Temple and Schur bounds for Fe₂Co as a sulfide-bridged linear trimer

Site 1 is Co²⁺ (s = 3/2); site 2 is Fe³⁺ (s = 5/2); site 3 is Fe²⁺ (s = 2). H = Σ J Sᵢ·Sⱼ over 3 bonds (model values, cm⁻¹):
J = 250 on 2–3
J = 150 on 1–2
J = 130 on 1–3
Bound E(S), the lowest energy of total spin S, and find the ground state's spin.

Bounds are rounded outwards (lower ones down, upper ones up), and the squared elements w and the terms of Schur's sum are rounded up. Errors and differences come from the printed numbers.

With S(…) summing spins, H is H₀ = 250 S₂·S₃ + 150 S₁·S(2,3) plus V = −20 S₁·S₃. If S(2,3) has spin a, H₀ has Kambe's levels ε = 50 a(a+1) + 75 S(S+1) − 2125. Also −20 S₁·S₃ ≥ −20×(3/2)×2 = −60.

By Weyl, a sector's nth level is at least its nth ε − 60; ρ is this bound for n = 2. Its first Kambe state has ⟨H⟩ = η ≥ E, where each bond of V adds J × projection factors × the dot product of the groups it joins. V's squared elements w to other states follow from 6j symbols, and only nonzero ones are listed. Temple gives E ≥ η − Σw/(ρ − η) if η < ρ. The Schur complement gives E ≥ L if L < ρ and Σ w/(ε − 60 − L) ≤ η − L.

S = 1, 3 multiplets: a = 1/2 at ε = −1937.5, 3/2 at −1787.5, 5/2 at −1537.5.
  η = −1937.5 − 20×(−4/3)×(−5/4) = −11825/6, between −1970.8334 and −1970.8333, and ρ = −1847.5.
  To a = 3/2 at −1787.5: w = 20²×35/9 < 1555.6
  Temple: E ≥ −1970.8334 − 1555.6/123.3333 ≥ −1983.45.
  Schur: L = −1982.37 works, as 1555.6/134.87 ≤ 11.5341 ≤ 11.5366.

S = 0, 1 multiplet: a = 3/2 at ε = −1937.5.
  η = −1937.5 − 20×(2/15)×(−15/4) = −1927.5, which is E.

Diagonalization certifies −1978.740 ≤ E(1) ≤ −1978.739. Errors from that upper end, relative to η − E ≈ −1970.8333 + 1978.739 = 7.9057, with Schur and Ritz keeping the lowest Kambe states exactly:
  Weyl: ≥ −1997.5 (237%)
  Temple: ≥ −1983.45 (60%)
  1 state: ≥ −1982.37 (46%), ≤ −1970.8333 (100%)
  2 states: ≥ −1978.757 (0.23%), ≤ −1978.669 (0.89%)
Second-order perturbation theory, −1970.8333 − 1555.6/150 ≈ −1981.20, is too low by 31% of η − E.

For other spins Weyl gives E(2) ≥ −1697.5 from a = 1/2, E(3) ≥ −1097.5 from a = 3/2, E(4) ≥ −247.5 from a = 5/2, and no less for the rest. So S = 1 is lowest, by between −1927.5 + 1978.739 = 51.239 and −1927.5 + 1978.74 = 51.24 cm⁻¹.